Classical spins with compass, Kitaev and off-diagonal terms on the simple cubic lattice, with J₁, K₁, K₂ and Γ₂

The infinite simple cubic lattice consists of the integer points (x, y, z), with metric R² = x² + y² + z². Each site has a classical unit vector S in three dimensions, and each pair of class 1 has the energy J₁ S·S′ + K₁(n·S)(n·S′) and each pair of class 2 has the energy K₂ S_γS′_γ − Γ₂ n_αn_β(S_αS′_β + S_βS′_α). For the separation (x, y, z) from S to S′, n is the shortest integer vector along it, γ is the axis on which n vanishes, and α, β are the axes on which n is not zero.

class | R² | example | pairs per site
1 | 1 | (0,0,0) to (1,0,0) | 3
2 | 2 | (0,0,0) to (1,1,0) | 6

Bound the ground-state energy per site, E₀, for (J₁, K₁, K₂, Γ₂) = (−3, 1, 3, −1), (−4, 3, 1, 3), (−6, −6, −3, −2) and (−4, 3, 2, −1).

Lower bounds given as decimals are rounded down. Gaps come from the printed bounds.

The Luttinger–Tisza method relaxes |S| = 1 on every site to ⟨|S|²⟩ = 1 on average. The energy is then a quadratic form in Fourier modes, so E₀ ≥ min λ(k), where λ is the lowest eigenvalue of Λ = ½ Σ M e^(ik·r), summed over the separations r, with M the matrix of a bond S·MS′. Here k·r = ux + vy + wz. The nonzero upper entries are
Λ(x,x) = J₁(cos u + cos v + cos w) + K₁ cos u + 2K₂ cos v cos w
Λ(x,y) = 2Γ₂ sin u sin v
Λ(x,z) = 2Γ₂ sin u sin w
Λ(y,y) = J₁(cos u + cos v + cos w) + K₁ cos v + 2K₂ cos u cos w
Λ(y,z) = 2Γ₂ sin v sin w
Λ(z,z) = J₁(cos u + cos v + cos w) + K₁ cos w + 2K₂ cos u cos v

Symmetric points of the zone, with some exact eigenvalues, are:
k₁ = (0°, 0°, 0°): 3J₁ + K₁ + 2K₂ (×3)
k₂ = (180°, 0°, 0°): J₁ + K₁ − 2K₂ (×2), J₁ − K₁ + 2K₂
k₃ = (180°, 180°, 0°): −J₁ − K₁ − 2K₂ (×2), K₁ + 2K₂ − J₁
k₄ = (180°, 180°, 180°): 2K₂ − 3J₁ − K₁ (×3)

For (−3, 1, 3, −1), the largest singular value of M is 3 in class 1 and 3 in class 2, so term by term E₀ ≥ −3·3 − 6·3 = −27.
In floating point, λ = −2, −8, −4, 14 at the symmetric points. The least found is −8, at k₂. A grid of N steps along each reciprocal period misses at most B(2π/N)²/8, where B sums bounds on Λ's second derivatives in those phases. With B = 33, the grids N = 8, 64, 8192 (refined only where needed, in interval arithmetic) each have the least λ = −8, and so prove E₀ ≥ −10.6, −8.040, −8.0001, in 0.5 s.
Collinear spins with periods (1,0,0), (0,1,0), (0,0,2), pointing along [−1,0,0] at (0,0,0); [1,0,0] at (0,0,1), have energies per site, coupling by coupling, of (−3, 1, −6, 0) and E = −8. So −8.0001 ≤ E₀ ≤ −8. Relative to the size of the upper bound, the gaps were 238% (terms) and 0.0013% (Luttinger–Tisza, all from the grid and rounding).

For (−4, 3, 1, 3), the largest singular value of M is 4 in class 1 and 3 in class 2, so term by term E₀ ≥ −3·4 − 6·3 = −30.
Here λ = −7, −5, −1, 11 at the symmetric points. The least found is −83/8, at k = (75.5°, 75.5°, 0°). With B = 39, the grids N = 8, 64, 8192 have the least λ = −10, −10.3653, −10.3750, and so prove E₀ ≥ −13.1, −10.413, −10.3751, in 0.9 s. The eigenvector there is linearly polarized.
Collinear spins with periods (1,0,0), (0,1,1), (0,2,−2), pointing along [0,−1,−1] at (0,0,0), (0,0,1); [0,1,1] at (0,1,0), (0,2,0), have energies (−4, 0, 0, −6) and E = −10. So −10.3751 ≤ E₀ ≤ −10. The gaps were 200% (terms) and 3.8% (Luttinger–Tisza).

For (−6, −6, −3, −2), the largest singular value of M is 12 in class 1 and 3 in class 2, so term by term E₀ ≥ −3·12 − 6·3 = −54.
Here λ = −30, −6, −6, 18 at the symmetric points. The least found is −30, at k₁. With B = 60, the grids N = 8, 64, 8192 each have the least λ = −30, and so prove E₀ ≥ −34.7, −30.073, −30.0001, in 0.1 s.
Parallel spins along (0,0,−1) have energies (−18, −6, −6, 0) and E = −30. So −30.0001 ≤ E₀ ≤ −30. The gaps were 80% (terms) and 0.00033% (Luttinger–Tisza, all from the grid and rounding).

For (−4, 3, 2, −1), the largest singular value of M is 4 in class 1 and 2 in class 2, so term by term E₀ ≥ −3·4 − 6·2 = −24.
Here λ = −5, −5, −3, 13 at the symmetric points. The least found is −6.5313, at k = (55.8°, 55.8°, 55.8°). With B = 30, the grids N = 8, 64, 8192 have the least λ = −6.3640, −6.5309, −6.5312, and so prove E₀ ≥ −8.7, −6.568, −6.5313, in 1 s. The eigenvector there is linearly polarized.
Collinear spins with periods (1,0,0), (0,1,1), (0,2,−2), pointing along [0,1,−1] at (0,0,0), (0,1,0); [0,−1,1] at (0,0,1), (0,2,0), have energies (−4, 0, 0, −2) and E = −6. So −6.5313 ≤ E₀ ≤ −6. The gaps were 300% (terms) and 8.9% (Luttinger–Tisza).